Bosons with attraction between neighbours on the trellis lattice at filling 1

Each site of the infinite trellis lattice (the 3.3.3.4.4 tiling, of ladders joined by zigzag bonds) holds any number of bosons, n = b†b. A site has 2 leg bonds, 1 rung bond and 2 zigzag bonds.
H = −Σ_leg K_ij − 3 Σ_rung K_ij − Σ_zigzag K_ij − (1/3) Σ_leg n_i n_j − Σ_rung n_i n_j − (1/3) Σ_zigzag n_i n_j + Σ u_i, with K_ij = b_i†b_j + h.c. and u = 8n(n − 1).
Bound e, the lowest energy per site at mean density ⟨n⟩ = 1.

Bounds and percentage ranges are rounded outwards (lower ends down, upper ends up), and the tail's coefficients down. Gaps and other percentages come from the printed numbers.

Anderson's bound writes H as a sum of overlapping cluster Hamiltonians h, each at least its lowest level. Single bonds need no chemical potential here. Each h conserves N = Σ n, so small N can be diagonalized (levels at or near the minimum are rounded down, to certified floors). For the tail of large N, h is bounded by a sum of one-site floors, since ±K_ij ≤ n_i + n_j, and 2n_i n_j ≤ n_i² + n_j².
A leg bond has h = −K₁₂ − (1/3)n₁n₂ + (1/7)(u₁ + u₂). On |1, 1⟩, |2, 0⟩ (symmetrized) it is [−1/3, −2; −2, 16/7]. For N = 0…3 the lowest levels are 0, −1, −1.4144, −0.774. For whole n the floor is (41/42)n² − (15/7)n ≥ n − 50/21 on each end, so h ≥ N − 100/21, which is at least −0.762 from N = 4 on.
A rung bond has 3 times the h of a leg bond.
A zigzag bond has the same h as a leg bond.
So e ≥ −1.4144 + 1/2 × (−4.2432) − 1.4144 ≥ −4.951.

For the star of bonds around a site, let h be 0.59u − 1.19n at the centre, plus the mean of 0.11u + 0.21n − K − (1/3)n n_centre over its 2 leg neighbours, plus 0.19u + 0.04n − 1.5K − 0.5n n_centre for its rung neighbour, plus the mean of 0.11u + 0.21n − K − (1/3)n n_centre over its 2 zigzag neighbours. For N = 0…9 the lowest levels are 0, −2.473, −3.524, −4.08, −4.438, −4.632, −4.6487, −4.449, −4.047, −3.459, and none is below −2.689 from there to N = 13. For whole n the floor is 4.1366n² − 9.41n ≥ n − 6.2734 on the centre, (107/300)n² − 0.835n ≥ n − 2.295 on each of 2 tips, 1.27n² − 2.98n ≥ n − 2.88 on one tip and (107/300)n² − 0.835n ≥ n − 2.295 on each of 2 tips, so h ≥ N − 18.3334, which is at least −4.3334 from N = 14 on. The stars add up to H with u replaced by u − 0.73n, so e ≥ 0.73 − 4.6487 ≥ −3.919.

Trial states bound e from above. The best Gutzwiller product of one-site states that was found has probabilities P(0), P(1), … ≈ 0.181, 0.647, 0.163, 0.009, <0.001, … with |⟨b⟩| = 0.87. From its unrounded amplitudes, on-site energy 3.037, neighbours' interaction −1.167 and hopping −5.283 give e ≤ −3.413. Products of clusters of 2 sites, holding all the rung bonds, give −3.521. Those of 4 sites, holding 1/2 of the leg bonds and all the rung bonds, give −3.538.

In the table, a cluster's bonds first have equal weights within a class, each with its share of its ends. Then each u, n, K_ij and n_i n_j gets its own weight. The chemical potential is optimized for every entry. Sectors up to the listed N (lower for a row's smaller clusters) are certified one by one, on symmetric states, which hold the lowest level by Perron–Frobenius. A star's rim is the bonds among its tips. Gaps from the reweighted bounds to −3.538 are relative to T = 5.28, the size of the hopping energy in the cluster product.
clusters | sites | N ≤ | states in the largest sector | e ≥ (equal) | e ≥ (reweighted) | gap | seconds
bonds | 2, 2, 2 | 24 | 13 | −4.951 | −4.951 | 27% | 0.3
triangles + rung bonds | 3, 2 | 7 | 20 | −4.641 | −4.625 | 21% | 0.2
4-rings + zigzag bonds | 4, 2 | 8 | 45 | −4.417 | −4.404 | 16% | 0.1
two triangles on one bond + rung bonds | 4, 2 | 8 | 85 | −4.500 | −4.472 | 18% | 0.2
stars | 6 | 15 | 5016 | −3.937 | −3.918 | 7.2% | 3
stars with their rims | 6 | 18 | 17017 | −4.008 | −3.912 | 7.1% | 15

Once averaged over the lattice's symmetries, a state has the same ⟨n⟩, ⟨u⟩ and ⟨K⟩ throughout each class, and reweighting exploits that. The optimum of the equally weighted stars with their rims has these uncertified averages:
part | averages | its best share of the class's u or K
α: 1 site of degree 5 | ⟨n⟩ = 0.99, ⟨u⟩ = 2.53 | 0.60
β: 2 sites of degree 2 | ⟨n⟩ = 1.00, ⟨u⟩ = 2.18 | 0.12
γ: 1 site of degree 1 | ⟨n⟩ = 1.01, ⟨u⟩ = 2.37 | 0.19
δ: 2 sites of degree 3 | ⟨n⟩ = 1.00, ⟨u⟩ = 2.37 | 0.09
2 leg bonds α–β | ⟨K⟩ = 1.40 | 1.00
1 rung bond α–γ | ⟨K⟩ = 1.64 | 1.00
2 zigzag bonds α–δ | ⟨K⟩ = 1.38 | 1.00
2 zigzag bonds β–δ | ⟨K⟩ = 1.51 | <0.01
1 leg bond δ–δ | ⟨K⟩ = 1.53 | <0.01
After reweighting, ⟨u⟩ = 2.56 on sites, ⟨K⟩ = 1.49 to 1.50 on leg bonds, ⟨K⟩ = 1.60 on rung bonds and ⟨K⟩ = 1.50 to 1.51 on zigzag bonds. Leaving the weights of n, of u or of the bonds unoptimized gives −3.930, −3.982 or −3.997. With all weights free, also making equivalent sites agree on every P(n) up to n = 4 adds nothing visible. At the reweighted optimum (−3.912) the 6-site cluster has N = 6, and P(n) ≈ 0.155, 0.694, 0.146, 0.005, <0.001, … on a site of degree 5, against 0.172, 0.664, 0.157, 0.007, <0.001, … in the cluster product. Thus −3.912 ≤ e ≤ −3.538, and the Gutzwiller bound is too high by 2.3% to 9.5% of T.

With the hopping scaled by s, using reweighted stars:
s | e ≥ | Gutzwiller e ≤ | its largest |⟨b⟩|
1/4 | −1.284 | −1.166 | 0
1/2 | −1.749 | −1.302 | 0.57
3/4 | −2.671 | −2.187 | 0.79
5/4 | −5.332 | −4.796 | 0.91
3/2 | −6.835 | −6.268 | 0.93
2 | −9.990 | −9.367 | 0.95
As e is concave in s, the true hopping energy at s = 1 is at least (−9.99 + 3.538)/1 = −6.452 and at most (−3.538 + 1.749)/0.5 = −3.578.